Two electrons around a nucleus of mass 5: for which nuclear charges is there provably no bound state?

Electrons 1 and 2 move around a nucleus of mass 5, particle 3, whose charge Z > 0 need not be whole. Masses are in units of the electron's. The distances of 1 and 2 from the nucleus are a and b, and from each other u. ∇ acts on the coordinates of all three, each scaled by the square root of its mass, and the centre of mass is at rest. E is the bottom of the spectrum. In units of 1/Z bohr and Z² hartree, with λ = 1/Z,
  H = −∇²/2 + V, with V = −1/a − 1/b + λ/u.
With electron 2 in its lowest orbital and electron 1 far away, the energy is E₀ = −5/12, so E ≤ E₀. The task is to prove that E = E₀, so that nothing lies below this threshold, for as small a λ as possible, and without a basis set. A bisection with variational calculations finds E < E₀ up to λ = 1.08 (computed), so no proof can reach that.

The configurations are |a − b| ≤ u ≤ a + b. The cosines of the triangle's angles at 1, 2 and 3 are c₁ = (a² + u² − b²)/(2au), c₂ = (b² + u² − a²)/(2bu) and c = (a² + b² − u²)/(2ab). If E < E₀, the lowest state is unique and has no nodes, so it is a function of a, b and u that is symmetric in a and b. With Δ = ∇²,
  |∇a|² = 6/5, |∇b|² = 6/5, |∇u|² = 2, ∇a·∇b = c/5, ∇a·∇u = c₁, ∇b·∇u = c₂, Δa = 12/(5a), Δb = 12/(5b), Δu = 4/u.

The local energy of φ = exp(−S₀ − S) is
  W = Hφ/φ = V + Δ(S₀ + S)/2 − |∇(S₀ + S)|²/2.
For any state ψ of this form, integration by parts gives ⟨ψ|H − W|ψ⟩ = ∫|∇ψ − ψ∇φ/φ|²/2 ≥ 0, so E ≥ inf W (Barta's inequality), and φ need not be normalizable. Here S must be finite inside the region. It may have cusps, but no kink across a surface, which would add a delta function to W. There is nothing to spare far away, so as a → ∞, φ must decay in b exactly as the orbital does, as exp(−5b/6). So fix S₀ = 5ab/(6(a + b)), which does that for either electron, and allow only terms in S that do not disturb it. Write
  u(W − E₀) = M + λ,
where M does not depend on λ. Then E = E₀ whenever λ ≥ −inf M. M is concave in the coefficients of S, so optimizing them is a convex problem with one constraint for each configuration, and only a few constraints are active. Adding a multiple of f to S changes M at the rate u(Δf/2 − ∇(S₀ + S)·∇f). It can raise the best bound by at most its coefficient times the sum of these rates, weighted by the active constraints' Lagrange multipliers. Limits are for ε → 0⁺. Where M diverges, the constraint is that its leading coefficient is not negative, and the rates are those of that coefficient. The rates use the printed coefficients. Multipliers and optimized values are only computed. The multipliers add up to 1, apart from those where M diverges, and negligible ones are left out. “Proved” means that M ≥ the bound, with its denominators cleared, was verified rigorously for all configurations by Bernstein subdivision. Proved bounds on M are rounded down, and the final limit on Z is rounded to the safe side.

With S = 0,
  M = −u/a − u/b + 5u/12 + u(6a⁴ + a³b + ab³ − abu² + 6b⁴)/(6ab(a + b)³) − 5u(6a⁴ + a³b + ab³ − abu² + 6b⁴)/(72(a + b)⁴).
Start with S = α ln(2 + a + b).
With α = 1, M ≥ −2.34 is proved, which covers λ ≥ 2.34.
At the optimum, the active constraint is:
  (1) a = 1/ε + 1.03, b = 1.03, u = 1/ε (particle 1 far away, in line on the same side of 3): M → −α/618 − 137/60, multiplier 1

Each new term comes from a scan of simple ones, whose constants, like that in the starting S, are sized from a computed bound state of a related system. Every candidate in turn is added, with all the coefficients roughly optimized, and one is picked by how much it narrows the gap to λ = 1.08, with a penalty for a long Δf. The other candidates shown are sampled afterwards, favouring those that gain, but leaving out any that beat it or nearly tie. Pairs of the candidates shown are tried too, though some may be skipped. A pair is kept only if it looks clearly better than those tried that include the term picked and have no tiny coefficient. The search also tries dropping a term that it added earlier, or changing any constant in it. These tries are reported only when they are adopted.

Round 1. About 70 candidates are tried for a term βf, including these:
  f = ab/(10 + a + b)³, Δf = 12a/(5b(10 + a + b)³) + 12b/(5a(10 + a + b)³) + 2c/(5(10 + a + b)³) − 6a(12 + c)/(5(10 + a + b)⁴) − 6b(12 + c)/(5(10 + a + b)⁴) + 24ab(6 + c)/(5(10 + a + b)⁵).
  f = ln(10 + u), Δf = 4/(u(10 + u)) − 2/(10 + u)².
  f = a²b²/(2 + a + b)³, Δf = 36a²/(5(2 + a + b)³) + 36b²/(5(2 + a + b)³) + 8abc/(5(2 + a + b)³) − 12a²b(9 + c)/(5(2 + a + b)⁴) − 12ab²(9 + c)/(5(2 + a + b)⁴) + 24a²b²(6 + c)/(5(2 + a + b)⁵).
  f = (a² + b² − u²)/(5 + a + b)².
With all the coefficients optimized again:
  f | rate at (1) | best β | bound
  ab/(10 + a + b)³ | 0 | no gain (meaning under about 1% of what is left to gain)
  ln(10 + u) | 0.83 | 0.39 | −2.00
  a²b²/(2 + a + b)³ | 1.5 | 0.53 | −1.82
  (a² + b² − u²)/(5 + a + b)² | −2 | −0.16 | −2.00
Keep a²b²/(2 + a + b)³, so that S = α ln(2 + a + b) + βa²b²/(2 + a + b)³.
With β = 0.5 and α = 1.6, M ≥ −1.84 is proved, which covers λ ≥ 1.84.
At the optimum, the active constraints are:
  (1) a = 1.5, b = 1.4, u = 2.9 (in line on opposite sides of 3): multiplier 0.71
  (2) a = 1/ε + 1.79, b = 1.79, u = 1/ε (particle 1 far away, in line on the same side of 3): M → −533α/1074 + β/50 − 61/60, multiplier 0.21
  (3) a = 1/ε + 1.82, b = 1.82, u = 1/ε (particle 1 far away, in line on the same side of 3): M → −277α/546 − β/25 − 29/30, multiplier 0.08

Round 2. About 60 candidates are tried for a term γf, including these:
  f = u/(10 + a + b), Δf = 4/(u(10 + a + b)) − 2(c₁ + c₂)/(10 + a + b)² − 12u/(5a(10 + a + b)²) − 12u/(5b(10 + a + b)²) + 4u(6 + c)/(5(10 + a + b)³).
  f = ab/(2 + a + b)², Δf = 12a/(5b(2 + a + b)²) + 12b/(5a(2 + a + b)²) + 2c/(5(2 + a + b)²) − 4a(12 + c)/(5(2 + a + b)³) − 4b(12 + c)/(5(2 + a + b)³) + 12ab(6 + c)/(5(2 + a + b)⁴).
  f = ab(a² + b² − u²)/(a + b)³, Δf = 2(11a⁶ − 26a⁵b + a⁴b² − 10a⁴u² − 44a³b³ + 22a³bu² + a²b⁴ + 16a²b²u² − a²u⁴ − 26ab⁵ + 22ab³u² + 4abu⁴ + 11b⁶ − 10b⁴u² − b²u⁴)/(5ab(a + b)⁵).
  f = 1/(10 + a + b), Δf = −12/(5a(10 + a + b)²) − 12/(5b(10 + a + b)²) + 4(6 + c)/(5(10 + a + b)³).
  f = u/(2 + a + b)², Δf = 4/(u(2 + a + b)²) − 4(c₁ + c₂)/(2 + a + b)³ − 24u/(5a(2 + a + b)³) − 24u/(5b(2 + a + b)³) + 12u(6 + c)/(5(2 + a + b)⁴).
With all the coefficients optimized again:
  f | rates at (1), (2), (3) | weighted sum | best γ | bound
  u/(10 + a + b) | −0.15, 1.3, 1.3 | 0.27 | 0.099 | −1.81
  ab/(2 + a + b)² | −0.064, −0.33, −0.34 | −0.14 | −2.2 | −1.60
  ab(a² + b² − u²)/(a + b)³ | 1.9, −2.4, −2.5 | 0.65 | 0.047 | −1.81
  1/(10 + a + b) | −0.0070, 0, 0 | −0.0050 | −64 | −1.74
  u/(2 + a + b)² | −0.14, 0, 0 | −0.099 | −1.8 | −1.67
Keep ab/(2 + a + b)², so that S = α ln(2 + a + b) + βa²b²/(2 + a + b)³ + γab/(2 + a + b)².
With γ = −2.2, β = 0.83 and α = 2.2, M ≥ −1.61 is proved, which covers λ ≥ 1.61.
At the optimum, the active constraints are:
  (1) a = 1.85, b = 1.61, u = 3.46 (in line on opposite sides of 3): multiplier 0.52
  (2) a = 12.49, b = 0.89, u = 11.6 (in line on the same side of 3): multiplier 0.48
  (3) a = 1/ε² + 1/ε, b = 1/ε, u = 1/ε² (both far away, in line on the same side of 3): εM → 5/3 − 2β, multiplier 0.15

Round 3. About 60 candidates are tried for a term δf, including these:
  f = a²b²/(a + b)³, Δf = 36a²/(5(a + b)³) + 36b²/(5(a + b)³) + 8abc/(5(a + b)³) − 12a²b(9 + c)/(5(a + b)⁴) − 12ab²(9 + c)/(5(a + b)⁴) + 24a²b²(6 + c)/(5(a + b)⁵).
  f = ab/((2 + a + b)(a + b)).
  f = ab/(50 + a² + b²).
  f = ab/(2 + a + b)³, Δf = 12a/(5b(2 + a + b)³) + 12b/(5a(2 + a + b)³) + 2c/(5(2 + a + b)³) − 6a(12 + c)/(5(2 + a + b)⁴) − 6b(12 + c)/(5(2 + a + b)⁴) + 24ab(6 + c)/(5(2 + a + b)⁵).
With all the coefficients optimized again:
  f | rates at (1), (2), (3) | weighted sum | best δ | bound
  a²b²/(a + b)³ | −0.299, 0.966, −2 | 0.0082 | no gain
  ab/((2 + a + b)(a + b)) | −0.14, 0.10, 0 | −0.025 | −1.9 | −1.56
  ab/(50 + a² + b²) | −0.012, 0.22, 0 | 0.099 | 2.2 | −1.46
  ab/(2 + a + b)³ | −0.019, 0.0033, 0 | −0.0083 | −5.8 | −1.57
Keep ab/(50 + a² + b²), so that S = α ln(2 + a + b) + βa²b²/(2 + a + b)³ + γab/(2 + a + b)² + δab/(50 + a² + b²).
With δ = 2.2, γ = −4.2, β = 0.8 and α = 2.02, M ≥ −1.47 is proved, which covers λ ≥ 1.47.
At the optimum, the active constraints are:
  (1) a = 2.01, b = 1.77, u = 3.78 (in line on opposite sides of 3): multiplier 0.55
  (2) a = 26.22, b = 1.62, u = 24.6 (in line on the same side of 3): multiplier 0.41
  (3) a = 3.5, b = 0.17, u = 3.33 (in line on the same side of 3): multiplier 0.04
  (4) a = 1/ε + ε, b = ε, u = 1/ε (particle 2 at 3, particle 1 far away, in line on the same side of 3): εM → 6α/5 + 6γ/5 + 6δ/5, multiplier 0.056

Round 4. About 60 candidates are tried for a term ηf, including these:
  f = (a − b)²/(1 + u)², Δf = 24(a − b)/(5a(1 + u)²) − 24(a − b)/(5b(1 + u)²) + 4(6 − c)/(5(1 + u)²) − 8(a − b)²/(u(1 + u)³) + 8(a − b)(c₂ − c₁)/(1 + u)³ + 12(a − b)²/(1 + u)⁴.
  f = (a − b)²/(10 + u)², Δf = 24(a − b)/(5a(10 + u)²) − 24(a − b)/(5b(10 + u)²) + 4(6 − c)/(5(10 + u)²) − 8(a − b)²/(u(10 + u)³) + 8(a − b)(c₂ − c₁)/(10 + u)³ + 12(a − b)²/(10 + u)⁴.
  f = ln(5 + (a − b)²), Δf = 24(a − b)/(5a(5 + (a − b)²)) − 24(a − b)/(5b(5 + (a − b)²)) + 4(6 − c)/(5(5 + (a − b)²)) + 8(a − b)²(c − 6)/(5(5 + (a − b)²)²).
  f = u²/(10 + a + b)², Δf = 12/(10 + a + b)² − 24u²/(5a(10 + a + b)³) − 24u²/(5b(10 + a + b)³) − 8u(c₁ + c₂)/(10 + a + b)³ + 12u²(6 + c)/(5(10 + a + b)⁴).
With all the coefficients optimized again:
  f | rates at (1), (2), (3), (4) | weighted sum | best η | bound
  (a − b)²/(1 + u)² | 0.47, −1.4, −8.5, −2.4 | −0.79 | −0.049 | −1.44
  (a − b)²/(10 + u)² | 0.056, −0.55, −0.81, −2.4 | −0.36 | −0.23 | −1.43
  ln(5 + (a − b)²) | 2.0, 0.059, −8.8, −2.4 | 0.64 | no gain
  u²/(10 + a + b)² | −0.092, 1.1, 0.0045, −2.4 | 0.27 | 0.079 | −1.45
Keep (a − b)²/(10 + u)², so that S = α ln(2 + a + b) + βa²b²/(2 + a + b)³ + γab/(2 + a + b)² + δab/(50 + a² + b²) + η(a − b)²/(10 + u)².
With η = −0.2, δ = 2.4, γ = −5, β = 0.6 and α = 2.42, M ≥ −1.45 is proved, which covers λ ≥ 1.45.
At the optimum, the active constraints are:
  (1) a = 2.4, b = 2, u = 4.4 (in line on opposite sides of 3): multiplier 0.85
  (2) a = 17.72, b = 1.32, u = 16.4 (in line on the same side of 3): multiplier 0.08
  (3) a = 3.43, b = 0.18, u = 3.25 (in line on the same side of 3): multiplier 0.05
  (4) a = 1/ε + 0.975, b = 0.975, u = 1/ε + 1.95 (particle 1 far away, in line on opposite sides of 3): M → 31α/78 + 33β/20 + 3γ/13 + 3δ/13 + 20η/13 − 19/8, multiplier 0.02

Round 5. About 50 candidates are tried for a term ζf, including these:
  f = (a² + b² − u²)/(2 + a + b)².
  f = ln(3 + a + b + u), Δf = 12/(5a(3 + a + b + u)) + 12/(5b(3 + a + b + u)) + 4/(u(3 + a + b + u)) − 2(11 + c + 5c₁ + 5c₂)/(5(3 + a + b + u)²).
  f = u/(2 + a + b), Δf = 4/(u(2 + a + b)) − 2(c₁ + c₂)/(2 + a + b)² − 12u/(5a(2 + a + b)²) − 12u/(5b(2 + a + b)²) + 4u(6 + c)/(5(2 + a + b)³).
  f = 1/(1 + u), Δf = 4/(1 + u)³ − 4/(u(1 + u)²).
  f = ln(1 + u), Δf = 4/(u(1 + u)) − 2/(1 + u)².
With all the coefficients optimized again:
  f | rates at (1), (2), (3), (4) | weighted sum | best ζ | bound
  (a² + b² − u²)/(2 + a + b)² | 0.81, −1.4, −1.2, 2 | 0.56 | 0.072 | −1.40
  ln(3 + a + b + u) | −0.44, 0.18, 2.0, −0.22 | −0.26 | −0.20 | −1.39
  u/(2 + a + b) | −0.53, 0.94, −1.0, −1.2 | −0.45 | −0.11 | −1.39
  1/(1 + u) | 0.17, −0.039, −0.096, 0 | 0.14 | 0.58 | −1.37
  ln(1 + u) | −0.76, 0.73, 0.59, −0.83 | −0.57 | −0.094 | −1.39
Keep 1/(1 + u), so that S = α ln(2 + a + b) + βa²b²/(2 + a + b)³ + γab/(2 + a + b)² + δab/(50 + a² + b²) + η(a − b)²/(10 + u)² + ζ/(1 + u).
With ζ = 0.6, η = −0.3, δ = 2, γ = −4.5, β = 0.8 and α = 2.27, M ≥ −1.38 is proved, which covers λ ≥ 1.38.
At the optimum, the active constraints are:
  (1) a = 11.72, b = 1.42, u = 10.58 (34° apart as seen from 3): multiplier 0.41
  (2) a = 2.22, b = 2.22, u = 4.44 (in line on opposite sides of 3): multiplier 0.29
  (3) a = 3.79, b = 0.39, u = 3.4 (in line on the same side of 3): multiplier 0.25
  (4) a = 1/ε + 3.05, b = 3.05, u = 1/ε + 6.1 (particle 1 far away, in line on opposite sides of 3): M → −161α/366 − 5β/2 − 37γ/61 − 37δ/61 + 196η/61 + 13/12, multiplier 0.05

Round 6. About 30 candidates are tried for a term κf, including these:
  f = u/(2 + a + b)².
  f = u²/(2 + a + b)², Δf = 12/(2 + a + b)² − 24u²/(5a(2 + a + b)³) − 24u²/(5b(2 + a + b)³) − 8u(c₁ + c₂)/(2 + a + b)³ + 12u²(6 + c)/(5(2 + a + b)⁴).
  f = 1/(2 + a + b), Δf = −12/(5a(2 + a + b)²) − 12/(5b(2 + a + b)²) + 4(6 + c)/(5(2 + a + b)³).
  f = u/(10 + a + b).
  f = abu/(2 + a + b)³.
With all the coefficients optimized again:
  f | rates at (1), (2), (3), (4) | weighted sum | best κ | bound
  u/(2 + a + b)² | 0.074, −0.064, −0.0036, 0 | 0.011 | no gain
  u²/(2 + a + b)² | 1.2, −0.68, 0.50, −0.79 | 0.38 | 0.017 | −1.364
  1/(2 + a + b) | 0.027, 0.037, −0.11, 0 | −0.0057 | −0.77 | −1.367
  u/(10 + a + b) | 0.42, −0.23, 0.17, −0.39 | 0.13 | 0.050 | −1.365
  abu/(2 + a + b)³ | −0.099, −0.12, 0.18, −0.61 | −0.061 | −1.2 | −1.325
Keep abu/(2 + a + b)³, so that S = α ln(2 + a + b) + βa²b²/(2 + a + b)³ + γab/(2 + a + b)² + δab/(50 + a² + b²) + η(a − b)²/(10 + u)² + ζ/(1 + u) + κabu/(2 + a + b)³.
With κ = −1, ζ = 0.6, η = −0.34, δ = 1.7, γ = −3.5, β = 0.833 and α = 2.12, M ≥ −1.33 is proved, which covers λ ≥ 1.33.
The search went further, but those steps are left out, as each gained little or was not proved.

In all, S = 2.12 ln(2 + a + b) + 0.833a²b²/(2 + a + b)³ − 3.5ab/(2 + a + b)² + 1.7ab/(50 + a² + b²) − 0.34(a − b)²/(10 + u)² + 0.6/(1 + u) − abu/(2 + a + b)³
proves that no such state lies below the threshold if Z ≤ 0.751.